Glauber dynamics of the Ising antiferromagnet in a field on the square lattice with diagonals

Every site of the square lattice with diagonals (each site has 4 axial bonds and 4 diagonal bonds) has a spin + or −. A configuration's weight has a factor 3/4 per axial bond with equal spins, 9/10 per diagonal bond with equal spins and 5 per +. At rate 1 each site is redrawn given the rest. Bound the generator's least nonzero decay rate Δ, for all large periodic systems whose sides are multiples of 6 cells.

All bounds and ranges are rounded outwards (lower limits down, upper ones up). The percentage width comes from the printed bounds.

Dobrushin's bound. A one-site difference between two coupled copies heals at rate 1. It spreads to a neighbour no faster than its influence, the total variation by which it changes that neighbour's law. So Δ ≥ 1 − Σ influence. Throughout, outside neighbours are treated as independent, even if shared or adjacent, which only adds cases. A site's law, as one neighbour (the partner) changes, with one row for each value of its odds:
other neighbours | odds +:− without the partner | P(+) if the partner is +, − | influence (decimals rounded up)
axial bond (largest only):
axial +++, diagonal ++++ | 177147:128000 | 531441/1043441, 59049/91049 | 0.1393
axial +++, diagonal +++− | 2187:1280 | 6561/11681, 729/1049 | 0.1333
axial +++, diagonal ++−− | 135:64 | 405/661, 45/61 | 0.1250
axial +++, diagonal +−−− | 125:48 | 125/189, 125/161 | 500/4347
axial +++, diagonal −−−− | 3125:972 | 3125/4421, 3125/3854 | 0.1040
axial ++−, diagonal ++++ | 19683:8000 | 59049/91049, 6561/8561 | 0.1179
axial ++−, diagonal +++− | 243:80 | 729/1049, 81/101 | 0.1071
axial ++−, diagonal ++−− | 15:4 | 45/61, 5/6 | 35/366
diagonal bond (largest only):
axial ++++, diagonal +++ | 59049:51200 | 531441/1043441, 6561/11681 | 0.0524
axial ++++, diagonal ++− | 729:512 | 6561/11681, 405/661 | 0.0511
axial ++++, diagonal +−− | 225:128 | 405/661, 125/189 | 0.0487
axial ++++, diagonal −−− | 625:288 | 125/189, 3125/4421 | 0.0455
axial +++−, diagonal +++ | 6561:3200 | 59049/91049, 729/1049 | 0.0465
axial +++−, diagonal ++− | 81:32 | 729/1049, 45/61 | 0.0428
axial +++−, diagonal +−− | 25:8 | 45/61, 125/161 | 380/9821
axial ++−−, diagonal +++ | 729:200 | 6561/8561, 81/101 | 0.0356
With the largest influences rounded up, 1 − (4·0.1393 + 4·0.0524) gives Δ ≥ 0.2332.

Pairs. Minus the generator is a sum H of projectors hₓ = 1 − (conditional average over site x), which commute unless adjacent, so H² ≥ H + Σ{h,h′} over bonds. Also {h,h′} ≥ −c(h + h′), with c the two sites' maximal correlation given the rest. The largest distinct values:
bond | their odds without each other | joint weights | c²
axial | 177147:128000, 177147:128000 | [[31381059609,30233088000], [30233088000,16384000000]] | 0.0194
diagonal | 59049:51200, 59049:51200 | [[3486784401,3359232000], [3359232000,2621440000]] | 0.00274
So the largest c on each bond equals the largest influence, and this gains nothing on Dobrushin.

Clusters. A semidefinite program shares the products in H² among the bonds and the connected sets of k sites, so that each set's Σb{h,h′} + Σah is ≥ 0 for every boundary. Then Δ ≥ 1 − Σa, summed over the sets that contain a site.
k | shapes | boundary cases | Δ ≥ (each a constant) | Δ ≥ (each a depends on the neighbours) | unknowns in the latter | seconds
2 | 2 | 420 | 0.2336 | 0.386 | 80 | 0.6
3 | 4 | 15160 | 0.607 | 0.656 | 512 | 81
Without the positive products of non-neighbours, k = 3 gives 0.656.

Upper bound. Δ ≤ ⟨H²⟩/⟨H⟩ for any test function. Take Σεₓuₓ, with u = 1, −1 on +, − and ε changing sign across axial bonds only. With dₓ = hₓuₓ, the ratio is 1 + 2Σ_bonds Re(ε*ε′)⟨dd′⟩/Σ_sites |ε|²⟨d²⟩. Each average lies between its extremes over all boundary conditions of a surrounding patch:
patch | ⟨d²⟩ | ⟨dd′⟩ axial | ⟨dd′⟩ diagonal | Δ ≤
14 sites (0.1 s) | 0.742 to 0.846 | 0.077 to 0.101 | 0.0302 to 0.0378 | 0.815
20 sites (1 s) | 0.757 to 0.806 | 0.0798 to 0.0924 | 0.0306 to 0.0353 | 0.780
Per cell, the last is 1 + (−4·0.0798 + 4·0.0353)/(0.806). So 0.656 ≤ Δ ≤ 0.780, a width of 16% of the upper bound.